Exactly solvable pieces for the spin-3/2 Heisenberg model on a modulated body-centred cubic lattice, J = (3/4, 1, 1, 1/3)

Spins 3/2 sit on an infinite body-centred cubic lattice with a periodic pattern of couplings. Its 3D cell has two sites (A, B), and B(−1,−1,0) is B shifted by (−1,−1,0) cells. Each cell's eight bonds form four symmetry classes:
class 1, J₁ = 3/4: A–B, A–B(−1,−1,0) (making chains)
class 2, J₂ = 1: A–A(1,0,0), A–A(0,1,0) (making sheets)
class 3, J₃ = 1: A–B(0,0,−1), A–B(−1,−1,−1) (making chains)
class 4, J₄ = 1/3: B–B(1,0,0), B–B(0,1,0) (making sheets)
H = Σ J Sᵢ·Sⱼ counts each bond once, with ħ = 1. Bound the ground-state energy per site, e.

Decimal bounds are rounded outwards (lower ones down, upper ones up). Gaps and percentages come from the printed numbers.

Let cₖ be the mean of ⟨S·S⟩ over class k. The classes have 1, 1, 1 and 1 bonds per site, so e = (3/4)c₁ + c₂ + c₃ + (1/3)c₄. An operator inequality on a small piece, averaged over its symmetry copies, constrains c₁, c₂, c₃ and c₄ in any state. Minimizing e under such constraints gives a lower bound. A piece's sites are numbered as listed, and a sum of spins shares its letter with its quantum number.

Single bonds allow −15/4 ≤ c₁, c₂, c₃, c₄ ≤ 9/4, so e ≥ −185/16, with the optimum c = (−15/4, −15/4, −15/4, −15/4).

Stars.
(a) On the four-arm star {A, B, B(0,0,−1), B(−1,−1,0), B(−1,−1,−1)}, K = S₂+S₃+S₄+S₅ and T = S₁+K give S₁·K = (1/2)T(T+1) − (1/2)K(K+1) − 15/8, with minimum −21/2 at (K, T) = (6, 9/2) (next −9 at (5, 7/2), then −15/2 at (4, 5/2)). Its bonds 1–2, 1–4 (class 1) and 1–3, 1–5 (class 3) give 2c₁ + 2c₃ ≥ −21/2, which the last optimum's −15 violates.
(b) The four-arm star {B, A(0,0,1), B(1,0,0), B(−1,0,0), A(1,1,1)} has the levels of (a). Its bonds 1–2, 1–5 (class 3) and 1–3, 1–4 (class 4) give 2c₃ + 2c₄ ≥ −21/2, which the last optimum's −15 violates.
(c) On the six-arm star {B, A(0,0,1), B(1,0,0), B(−1,0,0), B(0,1,0), B(0,−1,0), A(1,1,1)}, K = S₂+…+S₇ and T = S₁+K give S₁·K = (1/2)T(T+1) − (1/2)K(K+1) − 15/8, with minimum −15 at (K, T) = (9, 15/2) (next −27/2 at (8, 13/2), then −12 at (7, 11/2)). Its bonds 1–2, 1–7 (class 3) and 1–3, 1–4, 1–5, 1–6 (class 4) give 2c₃ + 4c₄ ≥ −15, which the last optimum's −45/2 violates.
(d) On the eight-arm star {A, B, A(1,0,0), A(−1,0,0), A(0,1,0), A(0,−1,0), B(0,0,−1), B(−1,−1,0), B(−1,−1,−1)}, K = S₂+…+S₉ and T = S₁+K give S₁·K = (1/2)T(T+1) − (1/2)K(K+1) − 15/8, with minimum −39/2 at (K, T) = (12, 21/2) (next −18 at (11, 19/2), then −33/2 at (10, 17/2)). Its bonds 1–2, 1–8 (class 1), 1–3, 1–4, 1–5, 1–6 (class 2) and 1–7, 1–9 (class 3) give 2c₁ + 4c₂ + 2c₃ ≥ −39/2, which the last optimum's −30 violates.
By (a), (b), (c) and (d), e = (1/8)(2c₁ + 2c₃) + (1/12)(2c₃ + 2c₄) + (1/24)(2c₃ + 4c₄) + (1/4)(2c₁ + 4c₂ + 2c₃) ≥ −21/16 − 7/8 − 5/8 − 39/8 = −123/16, now at c = (−9/4, −9/4, −3, −9/4).

Complete multipartite pieces.
(e) On the complete bipartite graph of 2 + 3 sites {A, A(1,1,0), B, A(1,0,0), B(0,0,−1)}, K = S₁+S₂, L = S₃+S₄+S₅ and T = K+L give K·L = (1/2)T(T+1) − (1/2)L(L+1) − (1/2)K(K+1), with minimum −33/2 at (K, L, T) = (3, 9/2, 3/2) (next −14 at (3, 9/2, 5/2)). Its bonds 1–3, 2–3 (class 1), 1–4, 2–4 (class 2) and 1–5, 2–5 (class 3) give 2c₁ + 2c₂ + 2c₃ ≥ −33/2, which the last optimum's −15 satisfies.
They gain nothing, as c = (−9/4, −9/4, −3, −9/4) still satisfies all 21 inequalities kept for these pieces. The others aren't listed here.

Trial states give upper bounds.
Put B down and A up, reversing with each step along the first or second axis. Then 2 of 2, 2 of 2, 2 of 2 and 2 of 2 bonds are antiparallel, so c = (−9/4, −9/4, −9/4, −9/4) and e ≤ −111/16 = −6.9375.
On each antiparallel bond, with i up and j down, now apply exp(−2iθ SˣᵢSʸⱼ), and write s = sin θ, u = cos θ. These gates commute, and a partner of spin S shortens a site's mean spin by u^(2S). Summing 2S over a site's partners gives m = 24. With g = uᵐ⁻¹, a gated bond's ⟨S·S⟩ is multiplied by gᵢgⱼ + s(gᵢ + gⱼ):
  c₁ = −(9/4)u⁴⁶ − (9/2)su²³
  c₂ = −(9/4)u⁴⁶ − (9/2)su²³
  c₃ = −(9/4)u⁴⁶ − (9/2)su²³
  c₄ = −(9/4)u⁴⁶ − (9/2)su²³
At s = 0.04, c ≈ (−2.34536, −2.34536, −2.34536, −2.34536) and e ≤ −7.2315.

Each row keeps the pieces above it, except in the last column. Gaps run from the exact fractions above to the −7.2315 of the gated state, relative to its magnitude.
pieces added | inequalities kept for these pieces (the strongest for each left side) | e ≥ | gap | e ≥ from these and single bonds
single bonds | 8 | −11.5625 | 60% | −11.5625
stars | 31 | −7.6875 | 6.3% | −7.6875
complete multipartite pieces | 21 | −7.6875 | 6.3% | −8.2500
The last column also rests on:
  4c₁ + 2c₂ + 2c₄ ≥ −21, from equal weights on the complete bipartite graph of 2 + 4 sites {A, B(−1,0,0), B, A(−1,0,0), A(0,1,0), B(−1,−1,0)}
  2c₂ + 4c₃ + 2c₄ ≥ −21, from equal weights on the complete bipartite graph of 2 + 4 sites {A, B(−1,0,−1), A(−1,0,0), A(0,1,0), B(0,0,−1), B(−1,−1,−1)}
  2c₁ + 4c₂ + 2c₃ ≥ −21, from equal weights on the complete bipartite graph of 2 + 4 sites {A, A(1,1,0), B, A(1,0,0), A(0,1,0), B(0,0,−1)}
  for complete multipartite pieces, e = (5/24)(2c₁ + 2c₂ + 2c₃) + (5/96)(4c₁ + 2c₂ + 2c₄) + (11/96)(2c₂ + 4c₃ + 2c₄) + (1/16)(2c₁ + 4c₂ + 2c₃) ≥ −55/16 − 35/32 − 77/32 − 21/16 = −33/4
Of the inequalities kept in all rows together, 44 aren't printed above, as no bound in the table needs them.

So −7.6875 ≤ e ≤ −7.2315. The gated state leaves slack 1.1186 in (a), 1.1186 in (b), 0.9278 in (c) and 0.7371 in (d). Multiplied by 1/8, 1/12, 1/24 and 1/4, that is 30.7%, 20.4%, 8.5% and 40.4% of the gap of 0.4560. With e ≤ −7.2315, single bonds and the lettered inequalities force c₁ ≤ 0.074; −3.162 ≤ c₂ ≤ −1.794; c₃ ≤ −0.507; −3.497 ≤ c₄ ≤ −0.319.

Varying J₄ alone also uses:
  4c₂ + 2c₃ ≥ −15, from equal weights on the six-arm star {A, A(1,0,0), A(−1,0,0), A(0,1,0), A(0,−1,0), B(0,0,−1), B(−1,−1,−1)}
  2c₁ + 4c₄ ≥ −15, from equal weights on the six-arm star {B, A, B(1,0,0), B(−1,0,0), B(0,1,0), B(0,−1,0), A(1,1,0)}
  2c₁ + 2c₃ + 4c₄ ≥ −39/2, from equal weights on the eight-arm star {B, A, A(0,0,1), B(1,0,0), B(−1,0,0), B(0,1,0), B(0,−1,0), A(1,1,0), A(1,1,1)}
The bound is then a broken line:
J₄ | optimal c | e ≥
0 to 1 | (−9/4, −9/4, −3, −9/4) | −111/16 − (9/4)J₄
1 to 2 | (−9/4, −21/8, −9/4, −21/8) | −105/16 − (21/8)J₄